A quantum dot of 20 unit cubes in three layers

Layer 1:
· · · · ·
· · · A B
· · · · C
D E · · ·

Layer 2:
· F G H ·
· · I J K
· · L M N
· O P Q ·

Layer 3:
· · · · ·
· · R S ·
· · T · ·
· · · · ·

Layers are stacked along z, with x to the right and y up the page. Bound the lowest eigenvalue λ of the continuum −∇² in the union of A to T, with ψ = 0 on its surface. How much does λ rise when one cube is removed?

Bounds, including those on each rise, are rounded outwards (lower ones down, upper ones up). Gaps and rises come from the printed bounds.

Enlarging the dot lowers λ, so the enclosing 5×4×3 box gives λ ≥ π²(1/25 + 1/16 + 1/9) ≥ 2.108. The ball of the same volume 20, with a radius just under 1.6839, lies lower too (Faber–Krahn), so λ ≥ π²/1.6839² ≥ 3.480. Along a wall-to-wall chord of length ℓ, the kinetic energy is at least π²/ℓ² per unit probability. Summed over the axis-parallel chords through a point, 1/ℓ² is 1/16 + 1/9 + 1/9 = 41/144 in J; 1/16 + 1/9 + 1/4 = 61/144 in I and L; 1/9 + 1/4 + 1/4 = 11/18 in K and N; 1/4 + 1/4 + 1/4 = 3/4 in B and R; 1/16 + 1/9 + 1 = 169/144 in G, H, M, P and Q; 1/9 + 1/4 + 1 = 49/36 in A, O and S; and no less in C, D, E, F and T. So λ ≥ 41π²/144 ≥ 2.810.

A plane section, which costs at least its own lowest level (certified separately), can replace two of the chords. Each cube then pays for its section and for the chord normal to it.

normal | sections and their lower bounds | a cheapest cube | λ ≥
x | GILPRT 4.48; BCKN 4.93; AHJMQS 6.52; EO 12.33; D, F 19.73 | G: 4.48 + π²/9 | 5.57
y | ABIJKRS 3.68; DEOPQ 8.51; CLMNT 8.98; FGH 10.96 | I: 3.68 + π²/16 | 4.29
z | FGHIJKLMNOPQ 2.25; ABC, RST 9.58; DE 12.33 | J: 2.25 + π²/9 | 3.34

The inscribed 2×4×1 box GHIJLMPQ gives λ ≤ 21π²/16 ≤ 12.96. A better trial state mixes the normalized ground states of four boxes, each extended by zero: u₁ on GHIJLMPQ (2×4×1, level 12.96), u₂ on ABJK (2×1×2, level 14.81), u₃ on IJRS (2×1×2, level 14.81) and u₄ on ILRT (1×2×2, level 14.81). Where they overlap, (∫uᵢuⱼ, ∫∇uᵢ·∇uⱼ) is (0.110, 0.0684) for u₁u₂; (0.347, 1.94) for u₁u₃; (0.305, 1.70) for u₁u₄; (0.101, 0.500) for u₂u₃; (0.360, 2.67) for u₃u₄. These are rounded to the safe side, and ψ = 10u₁ + 4u₂ + 6u₃ + 5u₄ has ∫ψ² ≥ 284.388 and ∫|∇ψ|² ≤ 3028.842, so λ ≤ 10.66.

Hersch's method gives each shared face its own number p, and adds p∫ψ² over that face to the energy on one side and −p∫ψ² on the other, which changes nothing in total. Each cube then separates into intervals with these Robin coefficients at their ends (∞ at walls), and λ is at least the lowest cube's level. The table gives each interval's two coefficients and its ground state, with rounded constants and coordinates measured within the cube, and adds up the exact levels, each rounded down.

cube | x ends: ground state | y | z | level ≥
A | (∞, 0.1): sin(1.63x) | (∞, ∞): sin(πy) | (∞, −2.3): sinh(2.25z) | 2.66 + 9.86 − 5.06 = 7.46
B | (−0.1, ∞): sin(1.50(1−x)) | (1.4, ∞): sin(2.15(1−y)) | (∞, −0.8): sin(0.759z) | 2.26 + 4.61 + 0.57 = 7.44
C | (∞, ∞): sin(πx) | (∞, −1.4): sinh(1.14y) | (∞, −1.3): sinh(0.978z) | 9.86 − 1.31 − 0.96 = 7.59
D | (∞, −3.5): sinh(3.49x) | (∞, ∞): sin(πy) | (∞, ∞): sin(πz) | −12.21 + 9.86 + 9.86 = 7.51
E | (3.5, ∞): sin(2.52(1−x)) | (∞, ∞): sin(πy) | (∞, −2.9): sinh(2.88z) | 6.34 + 9.86 − 8.31 = 7.89
F | (∞, −3.5): sinh(3.49x) | (∞, ∞): sin(πy) | (∞, ∞): sin(πz) | −12.21 + 9.86 + 9.86 = 7.51
G | (3.5, −0.8): sinh(0.230x + 0.066) | (−1.7, ∞): sinh(1.55(1−y)) | (∞, ∞): sin(πz) | −0.06 − 2.42 + 9.86 = 7.38
H | (0.8, ∞): sin(1.96(1−x)) | (−2.5, ∞): sinh(2.46(1−y)) | (∞, ∞): sin(πz) | 3.83 − 6.08 + 9.86 = 7.61
I | (∞, −0.5): sin(1.17x) | (0.8, 1.7): cos(1.40y − 0.52) | (∞, 1): sin(2.03z) | 1.35 + 1.96 + 4.11 = 7.42
J | (0.5, 1.1): cos(1.16x − 0.41) | (1.5, 2.5): cos(1.70y − 0.72) | (2.3, 2.1): cos(1.78z − 0.91) | 1.35 + 2.88 + 3.16 = 7.39
K | (−1.1, ∞): sinh(0.553(1−x)) | (0.8, ∞): sin(1.96(1−y)) | (0.8, ∞): sin(1.96(1−z)) | −0.31 + 3.83 + 3.83 = 7.35
L | (∞, 0.3): sin(1.74x) | (2, −0.8): sinh(0.536y + 0.27) | (∞, 1.4): sin(2.15z) | 3.03 − 0.29 + 4.61 = 7.35
M | (−0.3, 0): cosh(0.577(1−x)) | (2.2, −1.5): sinh(1.47y + 0.81) | (∞, ∞): sin(πz) | −0.34 − 2.16 + 9.86 = 7.36
N | (0, ∞): cos(πx/2) | (∞, −0.8): sin(0.759y) | (1.3, ∞): sin(2.12(1−z)) | 2.46 + 0.57 + 4.49 = 7.52
O | (∞, −2.9): sinh(2.88x) | (∞, ∞): sin(πy) | (2.9, ∞): sin(2.44(1−z)) | −8.31 + 9.86 + 5.96 = 7.51
P | (2.9, 0.1): sin(1.25x + 0.41) | (∞, −2): sinh(1.92y) | (∞, ∞): sin(πz) | 1.55 − 3.67 + 9.86 = 7.74
Q | (−0.1, ∞): sin(1.50(1−x)) | (∞, −2.2): sinh(2.14y) | (∞, ∞): sin(πz) | 2.26 − 4.58 + 9.86 = 7.54
R | (∞, 0.3): sin(1.74x) | (1.3, ∞): sin(2.12(1−y)) | (−1, ∞): (1−z) | 3.03 + 4.49 = 7.52
S | (−0.3, ∞): sin(1.35(1−x)) | (∞, ∞): sin(πy) | (−2.1, ∞): sinh(2.03(1−z)) | 1.82 + 9.86 − 4.12 = 7.56
T | (∞, ∞): sin(πx) | (∞, −1.3): sinh(0.978y) | (−1.4, ∞): sinh(1.14(1−z)) | 9.86 − 0.96 − 1.31 = 7.59

Hence λ ≥ 7.35, set by K and L, which beats the planes' 5.57. Subdividing tightens this. Each row below uses the optimal p on its grid for the lower bound, and Rayleigh–Ritz with piecewise triquadratic functions for the upper one. Graded parts grow as 1:3:5 from both ends.

parts per side | numbers p | functions | lower | upper | gap/upper | time
1 | 27 | 55 | 7.44 | 8.92 | 17% | 10 ms
2 equal | 348 | 807 | 7.75 | 8.71 | 11% | 70 ms
4 equal | 3312 | 8239 | 8.12 | 8.61 | 5.7% | 0.8 s
4 graded | 3312 | 8239 | 8.25 | 8.57 | 3.7% | 0.9 s
6 graded | 11772 | 29975 | 8.38 | 8.56 | 2.1% | 7.0 s

Removing a cube can only raise λ. The same method encloses the new level, here for seven of the cubes, favouring the well-occupied ones, beside the (uncertified) probability that each held before. Rises are measured from [8.38, 8.56].

removed | probability | lower | upper | rise
B | 2.5% | 8.60 | 8.91 | 0.46% to 6.4%
I | 17% | 9.70 | 10.02 | 13% to 20%
J | 37% | 12.15 | 12.46 | 41% to 49%
K | 7.0% | 8.98 | 9.27 | 4.9% to 11%
M | 8.4% | 9.91 | 10.25 | 15% to 23%
N | 3.1% | 8.66 | 8.98 | 1.1% to 7.2%
R | 5.4% | 9.01 | 9.35 | 5.2% to 12%